Cutting a C₂₂H₁₆ hydrocarbon with four hexagons into fragments: lower bounds in the Hubbard model

The molecule is C₂₂H₁₆, with the SMILES C=CC(=C)c1cccc2ccc3c4ccccc4ccc3c12. Its 22 carbons, numbered in that order, have one π orbital each, and the 25 bonds are 1–2–3–4, 5–6–…–22, 3–5, 5–22, 9–22, 12–21 and 13–18. The Hamiltonian is H = −t Σ hᵢⱼ + U Σ nᵢ↑nᵢ↓, where hᵢⱼ = Σσ (c†ᵢσ cⱼσ + h.c.) hops along a bond. Here t = 1 and U = 4, so energies are in units of t.

We bound E₀, the lowest energy of this finite lattice model with 22 π electrons, using interacting pieces of at most six atoms.

Bounds are rounded outwards (lower ones down, upper ones up, after a tiny safety margin that can shift even round values), unless marked “about”. Gaps and percentages come from the printed numbers.

From above, the best determinant found, which breaks spin symmetry with |n↑ − n↓| up to 0.88, gives −11.514 and a matrix-product state of bond dimension 300 gives E₀ ≤ −14.122, with a hopping energy of −24.2. For a lower bound, put xᵢ = nᵢ − 1 and qᵢ = xᵢ²/2. Since Σxᵢ = 0, the on-site terms equal 4Σqᵢ. If H is cut into pieces, E₀ is at least the sum of their lowest eigenvalues, each taken over all electron numbers N and spins S (Anderson's bound).

Start with the bonds. Each term is shared equally among those of the 25 pieces that contain it. Like pieces share a row.

piece | how many | N, S | energy ≥
−h₁₂ + 4q₁ + 2q₂ | 1 | 2, 0 | −1.0001
−h₂₃ + 2q₂ + (4/3)q₃ | 9 | 2, 0 | −1.3334
−h₃₄ + (4/3)q₃ + 4q₄ | 1 | 2, 0 | −1.0704
−h₃₅ + (4/3)(q₃ + q₅) | 7 | 2, 0 | −1.4416
−h₆₇ + 2(q₆ + q₇) | 7 | 2, 0 | −1.2361

So E₀ ≥ −1.0001 − 9×1.3334 − 1.0704 − 7×1.4416 − 7×1.2361 = −32.8150. The pieces' ground states disagree: ⟨q₃⟩ is 0.111 in {3, 4} but 0.171 in {3, 5} (the trial state has 0.117). Moving a little of a term to the piece where it contributes the higher energy raises the sum.

The next table tunes the shares, then adds a free-electron piece that spans the whole graph (its minimum is −Σ|one-electron levels|), and then lets overlapping pieces trade terms Sᵢ·Sⱼ, xᵢxⱼ and longer hops that cancel in the sum. A piece that lies inside a larger one is dropped. A linking piece is a bond that those rings miss, with its neighbours if that makes at most six.

pieces | how many | atoms in each | equal | tuned | free piece | trades | gap/hopping energy | seconds
bonds | 25 | 2 | −32.82 | −32.63 | −24.57 | −24.57 | 43% | 2.2
stars (an atom and its neighbours) | 20 | 3–4 | −19.47 | −16.94 | −16.94 | −16.85 | 11% | 3.3
connected triples | 36 | 3 | −21.75 | −19.69 | −19.16 | −19.12 | 21% | 7.9
hexagons with linking pieces | 6 | 5–6 | −18.00 | −17.38 | −17.10 | −16.97 | 12% | 16
connected sets of four | 61 | 4 | −21.65 | −16.59 | −16.59 | −16.07 | 8.0% | 79
bonds with all their neighbours | 23 | 4–6 | −19.06 | −16.16 | −16.16 | −15.57 | 6.0% | 48

For the bonds with all their neighbours, the three steps remove 59%, 0% and 12% of the equal shares' gap. The stars end above the hexagons with linking pieces, although the latter have up to six atoms. Without the free piece, the tuned bonds do worse than simply dropping U, which gives about −30.06.

Here is a whole certificate on the hexagons with linking pieces, with the shares from the column “free piece” rounded. A piece's slack is its mean in the trial state less its bound.

piece | copies | N, S | energy ≥ | slack
−h₁₂ − 0.8h₂₃ − 0.5h₃₄ − 0.2h₃₅ + 4q₁ + 4.1q₂ + 1.9(q₃ + q₄) | 1 | 5, 1/2 | −1.557 | 0.017
−0.2h₂₃ − 0.5(h₃₄ + h₅₆) − 0.8h₃₅ − 0.7h₅,₂₂ − 0.1q₂ + 2.1(q₃ + q₄) + 4.1q₅ + 0.1q₆ + 1.2q₂₂ | 1 | 5, 1/2 or 7, 1/2 | −1.604 | 0.284
−0.4h₅₆ − (h₆₇ + h₇₈) − 0.9h₈₉ − 0.2h₉,₂₂ − 0.1q₅ + 3.9q₆ + 4(q₇ + q₈) + 1.8q₉ | 1 | 6, 0 | −2.247 | 0.251
−0.9h₉,₁₀ − 0.5h₉,₂₂ − h₁₀,₁₁ − 0.8h₁₁,₁₂ − 0.3h₁₂,₂₁ − 0.6h₂₁,₂₂ + 2.2q₉ + 4(q₁₀ + q₁₁) + 2.1q₁₂ + 1.6q₂₁ + 2.8q₂₂ | 1 | 6, 0 | −2.588 | 0.745
−0.5(h₁₂,₁₃ + h₁₃,₁₈) − 0.4h₁₂,₂₁ − 0.9h₁₈,₁₉ − h₁₉,₂₀ − 0.8h₂₀,₂₁ + 1.9q₁₂ + 2.1(q₁₃ + q₁₈) + 4(q₁₉ + q₂₀) + 2.4q₂₁ | 1 | 6, 0 | −2.543 | 0.662
−0.8h₁₃,₁₄ − 0.3h₁₃,₁₈ − (h₁₄,₁₅ + h₁₅,₁₆ + h₁₆,₁₇) − 0.9h₁₇,₁₈ + 1.9(q₁₃ + q₁₈) + 4(q₁₄ + q₁₅ + q₁₆ + q₁₇) | 1 | 6, 0 | −3.163 | 0.363
−0.1(h₅₆ + h₈₉ + h₉,₁₀ + h₁₇,₁₈ + h₁₈,₁₉) − 0.3(h₅,₂₂ + h₉,₂₂ + h₁₂,₂₁) − 0.2(h₁₁,₁₂ + h₁₃,₁₄ + h₁₃,₁₈ + h₂₀,₂₁) − 0.5h₁₂,₁₃ − 0.4h₂₁,₂₂ | 1 | free | −3.537 | 0.794

So E₀ ≥ −1.557 − 1.604 − 2.247 − 2.588 − 2.543 − 3.163 − 3.537 = −17.239. The slacks add up to 3.116, which is this certificate's gap up to rounding, and 25% of that lies in the free piece. The best entry in the table of all the cuts gives −15.57 ≤ E₀ ≤ −14.122.